O(5) quantum rotors on the rectangular lattice

Each site of the infinite rectangular lattice has a unit vector n with 5 components, whose squared angular momentum L² has levels l(l + 3). A site has 2 horizontal bonds and 2 vertical bonds.
H = ½ Σ L_i² − (3/2) Σ_horizontal n_i·n_j − (3/8) Σ_vertical n_i·n_j.
Bound the ground-state energy per site, e.

Bounds are rounded outwards (lower ones down, upper ones up). Gaps come from the printed bounds.

Write the coupling as −(15/8)n·γn, where the matrix γ has 0.4 on horizontal bonds and 0.1 on vertical bonds. Then −1 ≤ γ ≤ 1, and dropping L² gives e ≥ −15/8. Next give each bond the share |γ_ij| of its ends' kinetic energy. Its ground state is rotation invariant, and there it is |γ_ij| times the pendulum L² − (15/4) cos θ, with cos θ = n_i·n_j, which is tridiagonal on the zonal harmonics C_l, since cos θ C_l = ((l + 3)C_(l+1) + l C_(l−1))/(2l + 3). Its off-diagonal entries are negative, so putting any positive numbers in place of the C_l bounds it by the least ratio of a row's value to its C_l. Successive ratios C_l/C_(l−1) = 0.173, 0.103, 0.0775, 1, 1, … give at least −0.6488. The shares add up to ½ per site, so e ≥ −0.325.

Completing a square gives L_i² ≥ div F_i − F_i² for any tangent field F_i. For a matrix B = b(γ), let F_i be the part of (Bn)_i tangent to the sphere, and s = n_i·(Bn)_i. Then L_i² ≥ 4(B_ii − s) + s² − (Bn)_i², and s² − 4s ≥ −4. What is left of H is a quadratic form in unit vectors, which its extreme eigenvalue bounds, so
e ≥ 2 tr b − 2 − ½ max(b² + (15/4)γ),
with the trace taken per site and the maximum over −1 ≤ γ ≤ 1. Closed walks, with steps u = 0.4 and v = 0.1, give tr γ² = 2u² + 2v² = 0.34, tr γ⁴ = 6u⁴ + 24u²v² + 6v⁴ = 0.1926 and tr γ⁶ = 20u⁶ + 180u⁴v² + 180u²v⁴ + 20v⁶ = 0.1309, while tr γ = tr γ³ = tr γ⁵ = 0.
b = 2.292 − 0.818γ has tr b = 2.292 and b² + (15/4)γ = 5.253264 + 0.000288γ + 0.669124γ² ≤ 5.9227, so e ≥ −0.378.
b = 2.281 − 0.866γ − 0.193γ² has tr b = 2.21538 and b² + (15/4)γ = 5.202961 − 0.200692γ − 0.13051γ² + 0.334276γ³ + 0.037249γ⁴ ≤ 5.2435, so e ≥ −0.191.
b = 2.248 − 0.834γ − 0.194γ² − 0.079γ³ has tr b = 2.18204 and b² + (15/4)γ = 5.053504 + 0.000336γ − 0.176668γ² − 0.031592γ³ + 0.169408γ⁴ + 0.030652γ⁵ + 0.006241γ⁶ ≤ 5.0536, so e ≥ −0.163.
The spherical model's b = √(4.88 − (15/4)γ) has tr b ≥ 2.1460 by Gauss quadrature, so e ≥ −0.148.

From above, independent rotors with |ψ|² = exp(κ cos θ) have ⟨cos θ⟩ = m(κ) = I_(5/2)(κ)/I_(3/2)(κ) and energy ½κm − (15/8)m². No κ that was tried goes below 0. Let h = (15/4)γn. The Jastrow state |ψ|² = exp(½β Σ n·h) has, by parts, the energy (½β − ½)⟨n·h⟩. Take β = 0.46. Given the neighbours, n·h has the mean |h|m(β|h|). As m(x)/x falls, |h| ≤ 15/4, and ⟨h²⟩ ≥ 153/32 by Griffiths' inequality, ⟨n·h⟩ ≥ 1.275m(1.725) ≥ 0.4068, and e ≤ −0.109. If |ψ|² is the distribution of the directions of correlated Gaussian vectors, the bound is only −0.097.

The table collects the lower bounds, by the degree of b. Gaps to −0.109 are relative to the best trial state's |e|, 0.109.
method | e ≥ | gap | seconds
single bonds | −0.325 | 198% | –
degree 1 | −0.378 | 247% | 0.005
degree 2 | −0.191 | 75% | 0.007
degree 3 | −0.163 | 50% | 0.02
degree 5 | −0.150 | 38% | 0.02
degree 8 | −0.148 | 36% | 0.03
square root | −0.148 | 36% | 0.1
So −0.148 ≤ e ≤ −0.109. Second-order perturbation theory gives −(9/4 + 9/64)/20 ≈ −0.120, which isn't excluded. Spin waves give −15/8 + 2 × 1.827 ≈ 1.78, above a trial state.
The structure factor S(k) averages to n² = 1 over the zone. For k ≠ 0, reflection positivity caps each component's susceptibility at 1/ε, with ε = (15/4)(1 − γ(k)), and its double commutator with H is 4/5. So S(k) ≤ ½√(20/ε), whose average is at most ½√20 × 0.712. That is 1.60, which doesn't prove long-range order.

With the coupling scaled, and the better lower bound's gap relative to the size of the upper bound:
factor | e ≥ (bonds) | e ≥ (square root) | e ≤ | state | gap
1/8 | −0.00552 | −0.00234 | −0.00186 | Jastrow | 26%
1/4 | −0.02187 | −0.00934 | −0.00742 | Jastrow | 26%
1/2 | −0.0860 | −0.0373 | −0.0291 | Jastrow | 28%
2 | −1.107 | −0.584 | −0.388 | Gaussian | 51%
4 | −3.27 | −2.20 | −1.57 | product | 40%
16 | −20.32 | −17.39 | −16.28 | product | 6.8%